Four estimates tested against bounds for two bosons and an impurity on a star with three arms

The bonds ⟨ij⟩ are 1–2, 1–3, 1–4. Two bosons hop with amplitude −t and an impurity with −t′. Two bosons on one site have energy U, and each boson on the impurity's site adds V. On which side of the lowest eigenvalue E₀ do the usual estimates from three moments of a state φ fall?
  (a) t = 1; t′ = 4; U = −8; V = −4; φ is spread over all configurations
  (b) t = 1; t′ = 2; U = −8; V = −2; φ is spread over all configurations

Bounds are rounded outwards (lower ones down, upper ones up), while estimates and Ritz values are rounded to the nearest. Percentages come from the rounded numbers as printed.

(a) Let ψ depend on the particles' sites, in the order named. No off-diagonal element is positive, so by Perron–Frobenius some ground state is nonnegative and has every symmetry. Up to the site permutations (2 3 4) and (2 3), and exchanging the bosons, the amplitudes (with their weights) are ψ₁ on [1,1,1] (1), ψ₂ on [1,1,2] (3), ψ₃ on [1,2,1] (6), ψ₄ on [1,2,2] (6), ψ₅ on [1,2,3] (12), ψ₆ on [2,2,1] (3), ψ₇ on [2,2,2] (3), ψ₈ on [2,2,3] (6), ψ₉ on [2,3,1] (6), ψ₁₀ on [2,3,2] (12), ψ₁₁ on [2,3,4] (6). The weight w counts the configurations that share an amplitude. H is symmetric for the squared norm Σ wψ², and ⟨H⟩ = Σ wψ(Hψ)/Σ wψ². On the amplitudes, H acts as
  (Hψ)₁ = −16ψ₁ − 12ψ₂ − 6ψ₃
  (Hψ)₂ = −4ψ₁ − 8ψ₂ − 2ψ₄ − 4ψ₅
  (Hψ)₃ = −ψ₁ − 4ψ₃ − 4ψ₄ − 8ψ₅ − ψ₆ − 2ψ₉
  (Hψ)₄ = −ψ₂ − 4ψ₃ − 4ψ₄ − ψ₇ − 2ψ₁₀
  (Hψ)₅ = −ψ₂ − 4ψ₃ − ψ₈ − ψ₁₀ − ψ₁₁
  (Hψ)₆ = −2ψ₃ − 8ψ₆ − 4ψ₇ − 8ψ₈
  (Hψ)₇ = −2ψ₄ − 4ψ₆ − 16ψ₇
  (Hψ)₈ = −2ψ₅ − 4ψ₆ − 8ψ₈
  (Hψ)₉ = −2ψ₃ − 8ψ₁₀ − 4ψ₁₁
  (Hψ)₁₀ = −ψ₄ − ψ₅ − 4ψ₉ − 4ψ₁₀
  (Hψ)₁₁ = −2ψ₅ − 4ψ₉

φ = (1, 1, 1, 1, 1, 1, 1, 1, 1, 1, 1) has Hφ = (−34, −18, −20, −12, −8, −22, −22, −14, −14, −10, −6) and H²φ = (880, 336, 276, 188, 128, 416, 464, 216, 144, 116, 72). Its means of H, H² and H³ are −832/64, 12832/64, −211840/64, so its energy is η = −13, with variance σ² = 63/2 and third central moment κ = 231/2. In the span of φ and Hφ, the Ritz values are η + y ± √(y² + σ²) with y = κ/(2σ²), here −67/6 ± √(121/36 + 63/2) ≈ −17.071, −5.262, and φ's squared overlap with the lower state is p = [1 + y/√(y² + σ²)]/2 ≈ 0.655.

For any positive ψ, the lowest level is a weighted average of the entry-by-entry ratios Hψ/ψ, as the overlap of ψ with that nonnegative ground state shows. So the least ratio is a lower bound (Barta), while ⟨H⟩ is an upper bound. ψ = (47, 16, 5, 3, 2, 4, 5, 2, 2, 1, 1) gives Hψ = (−974, −330, −103, −55, −40, −78, −102, −36, −22, −17, −12), with ratios of about −20.72, −20.625, −20.6, −18.33, −20, −19.5, −20.4, −18, −11, −17, −12. The least gives E₀ ≥ −974/47 ≥ −20.7235, and ⟨H⟩ = (−45778 − 15840 − 3090 − 990 − 960 − 936 − 1530 − 432 − 264 − 204 − 72)/(2209 + 768 + 150 + 54 + 48 + 48 + 75 + 24 + 24 + 12 + 6) ≤ −20.5078.

Hence −20.7235 ≤ E₀ ≤ −20.5078, a gap of 4.8% of the trial energy's depth below the best unsymmetrized configuration (at −16). Numerically (uncertified) E₀ ≈ −20.6004, so the lower bound has 57% of the slack.

Set against that enclosure, the estimates from φ (with the Ritz values and p unrounded) are
  Weinstein, η − σ: −18.612, above E₀
  Temple, η − σ²/(β − η) with the upper Ritz value for β: −17.071, above E₀
  Davidson, which multiplies the lower Ritz value's gain on η by 2 − p: −18.474, above E₀
  connected moments, η − σ⁴/κ: −21.591, below E₀
Temple's formula has returned the lower Ritz value, an upper bound: it needs a β that is at most the second level. Weinstein's interval η ± σ always holds some level, but here not the lowest.

(b) Now
  (Hψ)₁ = −12ψ₁ − 6ψ₂ − 6ψ₃
  (Hψ)₂ = −2ψ₁ − 8ψ₂ − 2ψ₄ − 4ψ₅
  (Hψ)₃ = −ψ₁ − 2ψ₃ − 2ψ₄ − 4ψ₅ − ψ₆ − 2ψ₉
  (Hψ)₄ = −ψ₂ − 2ψ₃ − 2ψ₄ − ψ₇ − 2ψ₁₀
  (Hψ)₅ = −ψ₂ − 2ψ₃ − ψ₈ − ψ₁₀ − ψ₁₁
  (Hψ)₆ = −2ψ₃ − 8ψ₆ − 2ψ₇ − 4ψ₈
  (Hψ)₇ = −2ψ₄ − 2ψ₆ − 12ψ₇
  (Hψ)₈ = −2ψ₅ − 2ψ₆ − 8ψ₈
  (Hψ)₉ = −2ψ₃ − 4ψ₁₀ − 2ψ₁₁
  (Hψ)₁₀ = −ψ₄ − ψ₅ − 2ψ₉ − 2ψ₁₀
  (Hψ)₁₁ = −2ψ₅ − 2ψ₉

φ = (1, 1, 1, 1, 1, 1, 1, 1, 1, 1, 1) has Hφ = (−24, −16, −12, −8, −6, −16, −16, −12, −8, −6, −4) and H²φ = (456, 216, 120, 84, 62, 232, 240, 140, 56, 42, 28). Its means of H, H² and H³ are −576/64, 6336/64, −77568/64, so η = −9, with σ² = 18 and κ = 3. The Ritz values are −107/12 ± √(1/144 + 18) ≈ −13.160, −4.673, and p ≈ 0.510.

ψ = (58, 20, 7, 4, 3, 7, 8, 3, 2, 1, 1) gives Hψ = (−858, −296, −103, −52, −39, −98, −118, −44, −20, −13, −10), with ratios of about −14.79, −14.8, −14.71, −13, −13, −14, −14.75, −14.67, −10, −13, −10. The least gives E₀ ≥ −74/5 = −14.8, and ⟨H⟩ = (−49764 − 17760 − 4326 − 1248 − 1404 − 2058 − 2832 − 792 − 240 − 156 − 60)/(3364 + 1200 + 294 + 96 + 108 + 147 + 192 + 54 + 24 + 12 + 6) ≤ −14.6698.

Hence −14.8 ≤ E₀ ≤ −14.6698, a gap of 4.9% of the trial energy's depth below the best unsymmetrized configuration (at −12). Numerically E₀ ≈ −14.7003, so the lower bound has 77% of the slack.

Set against that enclosure, the estimates from φ (with the Ritz values and p unrounded) are
  Weinstein: −13.243, above E₀
  Temple: −13.160, above E₀
  Davidson: −15.199, below E₀
  connected moments: −117.000, below E₀